Ground-state bootstrap of a soft mode with three components

On the whole of ℝ³, with ħ = 1, H = ½(p_x² + p_y² + p_z²) + V and
  V = (x² + y² + z²) + 0.1(x² + y² + z²)² − 0.25(x²y² + x²z² + y²z²) + 0.25(x² + y² + z²)³ − (x + y + z).
Bound the ground energy E₀ on both sides.

Bounds, including derived ones, are rounded outwards (lower ones down, upper ones up). Widths and growth factors come from the printed numbers.

Expanded, V = 0.25x⁶ + 0.75x⁴y² + 0.75x⁴z² + 0.75x²y⁴ + 1.5x²y²z² + 0.75x²z⁴ + 0.25y⁶ + 0.75y⁴z² + 0.75y²z⁴ + 0.25z⁶ + 0.1x⁴ − 0.05x²y² − 0.05x²z² + 0.1y⁴ − 0.05y²z² + 0.1z⁴ + x² + y² + z² − x − y − z. The ground state is invariant under (y, z) → (z, y) and (x, y) → (y, x). The partial derivatives of V are
  V_x = 1.5x⁵ + 3x³y² + 3x³z² + 1.5xy⁴ + 3xy²z² + 1.5xz⁴ + 0.4x³ − 0.1xy² − 0.1xz² + 2x − 1
  V_y = 1.5x⁴y + 3x²y³ + 3x²yz² + 1.5y⁵ + 3y³z² + 1.5yz⁴ − 0.1x²y + 0.4y³ − 0.1yz² + 2y − 1
  V_z = 1.5x⁴z + 3x²y²z + 3x²z³ + 1.5y⁴z + 3y²z³ + 1.5z⁵ − 0.1x²z − 0.1y²z + 0.4z³ + 2z − 1
Stationarity, ⟨[H, O]⟩ = 0, gives
  O = xp_x: ⟨p_x²⟩ = 1.5⟨x⁶⟩ + 3⟨x⁴y²⟩ + 3⟨x⁴z²⟩ + 1.5⟨x²y⁴⟩ + 3⟨x²y²z²⟩ + 1.5⟨x²z⁴⟩ + 0.4⟨x⁴⟩ − 0.1⟨x²y²⟩ − 0.1⟨x²z²⟩ + 2⟨x²⟩ − ⟨x⟩
  O = p_x: 1.5⟨x⁵⟩ + 3⟨x³y²⟩ + 3⟨x³z²⟩ + 1.5⟨xy⁴⟩ + 3⟨xy²z²⟩ + 1.5⟨xz⁴⟩ + 0.4⟨x³⟩ − 0.1⟨xy²⟩ − 0.1⟨xz²⟩ + 2⟨x⟩ − 1 = 0
So E₀ = ⟨ε⟩, with ε = x⁶ + 3x⁴y² + 3x⁴z² + 3x²y⁴ + 6x²y²z² + 3x²z⁴ + y⁶ + 3y⁴z² + 3y²z⁴ + z⁶ + 0.3x⁴ − 0.15x²y² − 0.15x²z² + 0.3y⁴ − 0.15y²z² + 0.3z⁴ + 2x² + 2y² + 2z² − 1.5x − 1.5y − 1.5z.

Every state has ⟨O†O⟩ ≥ 0, and the ground state also has ⟨O†[H, O]⟩ ≥ 0, as O cannot lower its energy.

Give weight 1 to x, y and z and weight 3 to each momentum. Both conditions, for all O up to a total weight, and stationarity, for products of two such O, form a semidefinite program in the moments. Its least and greatest ⟨H⟩ bound E₀, and its duals are checked exactly. The width between the bounds is relative to the zero-point energy, E₀ − min V ≈ 3.01.

constraints | free moments | lower | upper | width | seconds
⟨V⟩ with position moments only | 22 | −0.6895 | none | — | 0.04
weight 3, without ⟨O†[H, O]⟩ ≥ 0 | 21 | 2.254 | none | — | 0.06
weight 3 (23 operators) | 28 | 2.254 | 2.66 | 0.13 | 0.1
weight 4 (47 operators) | 62 | 2.308 | 2.3304 | 0.0074 | 0.8
weight 5 (86 operators) | 114 | 2.32224 | 2.32273 | 1.6×10⁻⁴ | 5
weight 6 (150 operators) | 183 | 2.3223915 | 2.3224025 | 3.7×10⁻⁶ | 38

Trial states give E₀ ≤ 2.342 (Hartree product) and E₀ ≤ 2.3223959 (24 oscillator states a variable). The bootstrap's upper bound passes the first at weight 4.

With constraints left out at weight 4, each bound's distance from the opposite end of the best interval, [2.3223915, 2.3223959], grows by the factor in brackets:

restriction | lower | upper
no O above weight 3 mixes variables | 2.269 (×3.7) | 2.57 (×31)
no O above weight 3 mixes three variables | 2.308 (×1.0) | 2.3308 (×1.0)
⟨O†O⟩ only without momenta | 0.92 (×97) | 2.53 (×26)
⟨O†[H, O]⟩ ≥ 0 only to weight 3, stationarity kept | 2.298 (×1.7) | 2.3324 (×1.2)
⟨O†O⟩ only to weight 3 | 2.255 (×4.7) | 2.55 (×28)

The same constraints bound other means. The further columns are uncertified.

mean of | certified at weight 4 | a loose optimum at weight 3, without ⟨O†[H, O]⟩ ≥ 0 | Hartree product state
x | [0.2062, 0.2099] | 0.21 | 0.20
x² | [0.2636, 0.2675] | 0.27 | 0.26
xy | [0.0376, 0.0403] | 0.039 | 0.041
x⁴ | [0.1900, 0.1986] | 0.21 | 0.18
p_x² | [1.139, 1.152] | 1.11 | 1.16

The covariance of x and y is in [−0.0065, −0.0022], so they are anticorrelated. The variance of x is at least 0.219, so the dipole sum rule makes its polarizability at least 4 × 0.219² ≥ 0.191. The harmonic approximation min V + ½Σω, with min V ≈ −0.689 and ω ≈ 1.61, 1.61, 2.01, gives 1.926, which is provably too low.